Classical Heisenberg spins on the fluorite lattice, with J₁ and J₂

The infinite fluorite lattice has sites (0,0,0) of type A and (1,1,−1), (1,1,1) of type B, repeated with periods (2,2,0), (2,0,2) and (0,2,2), with metric R² = x² + y² + z². Each site has a classical unit vector S in three dimensions, and H = Σ J Sᵢ·Sⱼ, counting each pair once, with couplings labelled by symmetry class.

class | R² | example | pairs per site
1 | 3 | (0,0,0) to (1,1,1), A–B | 8/3
2 | 4 | (−1,1,1) to (1,1,1), B–B | 2

Bound the ground-state energy per site, E₀, for (J₁, J₂) = (5, 3), (−20, 17), (−5, 4) and (6, 1).

Decimal bounds are rounded outwards (lower ones down, upper ones up). Gaps come from the printed bounds.

The Luttinger–Tisza method relaxes |S| = 1 on every site to ⟨|S|²⟩ = 1 on average. The energy is then a quadratic form in Fourier modes, so E₀ ≥ min λ(k), where λ is the lowest eigenvalue of Λ = ½ Σ J e^(ik·r), summed over the separations r from one sublattice to another. Here k·r = ux + vy + wz, and the sublattices are those of (0,0,0), (1,1,1) and (1,1,−1). The nonzero upper entries are
Λ₁₂ = 2J₁(cos u cos v cos w − i sin u sin v sin w)
Λ₁₃ = 2J₁(cos u cos v cos w + i sin u sin v sin w)
Λ₂₃ = J₂(cos 2u + cos 2v + cos 2w)

Symmetric points of the zone, with some exact eigenvalues, are:
k₁ = (0°, 0°, 0°): −3J₂, and two more
k₂ = (90°, 0°, 0°): −J₂, 0, J₂
k₃ = (90°, 45°, 0°): 0 (×3)
k₄ = (45°, 45°, 45°): 0, and two more

For (5, 3), in terms of each class's mean C = ⟨Sᵢ·Sⱼ⟩, the energy per site is E = (40/3)C₁ + 6C₂ ≥ −58/3. A squared sum of the spins a, b, c, … of a cluster is never negative, and averaging it over the cluster's symmetry images constrains these means. Brackets give the classes of its pairs. Elaborate squares can do better than simple ones, but are listed only where they match the best bound from λ.
On the triangle a (0,0,0), b (−1,1,1), c (1,1,1) [ab, ac in class 1; bc in 2], ⟨|2a + b + c|²⟩ = 6 + 8C₁ + 2C₂, so L₁ = 3 + 4C₁ + C₂ ≥ 0.
On the sites of L₁, L₂ = ⟨|a + b + c|²⟩ = 3 + 4C₁ + 2C₂ ≥ 0. So E + 10 = (2/3)L₁ + (8/3)L₂ ≥ 0.
In floating point, λ = −10.3408, −3, 0, −7.0711 at the symmetric points. The least found is −10.3408, at k₁. That is weaker than the bound so far. The eigenvector at (0°, 0°, 0°) would need |S|² = (1.9548, 0.5226, 0.5226) on the sublattices.
Lyons and Kaplan fix ⟨|S|²⟩ on each type of site, so a shift of Λ’s diagonal that sums to zero costs unit spins nothing. Adding 7/5 on A and −7/10 on B lifts the least λ to −9.7069, at k₁. A grid of N steps along each reciprocal period misses at most B(2π/N)²/8, where B sums bounds on Λ's second derivatives in those phases. With B = 99/8, the grid N = 8192 (refined only where needed, in interval arithmetic) has the least λ = −9.70687, and so proves E₀ ≥ −9.7069, in 0.1 s.
Coplanar spins at azimuth k·r + φ on the site at r (one φ for each sublattice), with k = (0°, 0°, 0°), φ = (0°, −123.7°, 123.7°), all at polar angle 90° (as whenever none is given), have C = (−0.55484, −0.38430) and E ≤ −9.7036. So −9.7069 ≤ E₀ ≤ −9.7036. Relative to the size of the upper bound, the gaps were 99% (bonds), 3.1% (squares) and 0.034% (Lyons–Kaplan).

For (−20, 17), E = −(160/3)C₁ + 34C₂ ≥ −262/3.
On the sites of L₁, L₃ = ⟨|b + c − a|²⟩ = 3 − 4C₁ + 2C₂ ≥ 0. So E + 142/3 = (40/3)L₃ + (22/3)(1 + C₂) ≥ 0.
Here λ = −51, −17, 0, −28.2843 at the symmetric points. The least found is −51, at k₁. That is weaker than the bound so far. The eigenvector at (0°, 0°, 0°) would need |S|² = (0, 3/2, 3/2) on the sublattices.
Adding −327/25 on A and 327/50 on B lifts the least λ to −44.4600, at k₁. With B = 243/4, the grid N = 8192 has the least λ = −44.4600, and so proves E₀ ≥ −44.4601, in 0.1 s.
Coplanar spins with k = (0°, 0°, 0°), φ = (0°, 66.9°, −66.9°) have C = (0.39234, −0.69214) and E ≤ −44.4575. So −44.4601 ≤ E₀ ≤ −44.4575. The gaps were 96% (bonds), 6.5% (squares) and 0.0058% (Lyons–Kaplan).

For (−5, 4), E = −(40/3)C₁ + 8C₂ ≥ −64/3. Better, E + 34/3 = (10/3)L₃ + (4/3)(1 + C₂) ≥ 0.
Here λ = −12, −4, 0, −7.0711 at the symmetric points. The least found is −12, at k₁. That is weaker than the bound so far. The eigenvector at (0°, 0°, 0°) would need |S|² = (0, 3/2, 3/2) on the sublattices.
Adding −22/9 on A and 11/9 on B lifts the least λ to −97/9, at k₁. With B = 117/8, the grid N = 8192 has the least λ = −97/9, and so proves E₀ ≥ −10.7778, in 0.1 s.
Coplanar spins with k = (0°, 0°, 0°), φ = (0°, 65.4°, −65.4°) have C = (0.41628, −0.65342) and E ≤ −10.7777. So −10.7778 ≤ E₀ ≤ −10.7777. The gaps were 98% (bonds), 5.2% (squares) and 0.00093% (Lyons–Kaplan, all from the grid and rounding).

For (6, 1), E = 16C₁ + 2C₂ ≥ −18. Better, E + 14 = 2L₁ + 8(1 + C₁) ≥ 0.
Here λ = −15.5367, −1, 0, −8.4853 at the symmetric points. The least found is −15.5367, at k₁. That is weaker than the bound so far. The eigenvector at (0°, 0°, 0°) would need |S|² = (1.632, 0.684, 0.684) on the sublattices.
Adding 10 on A and −5 on B lifts the least λ to −14, at k₁.
Collinear spins with k = (0°, 0°, 0°), φ = (0°, 180°, 180°) have C = (−1, 1) and E = −14. So E₀ = −14. The gaps were 29% (bonds) and 0 (squares).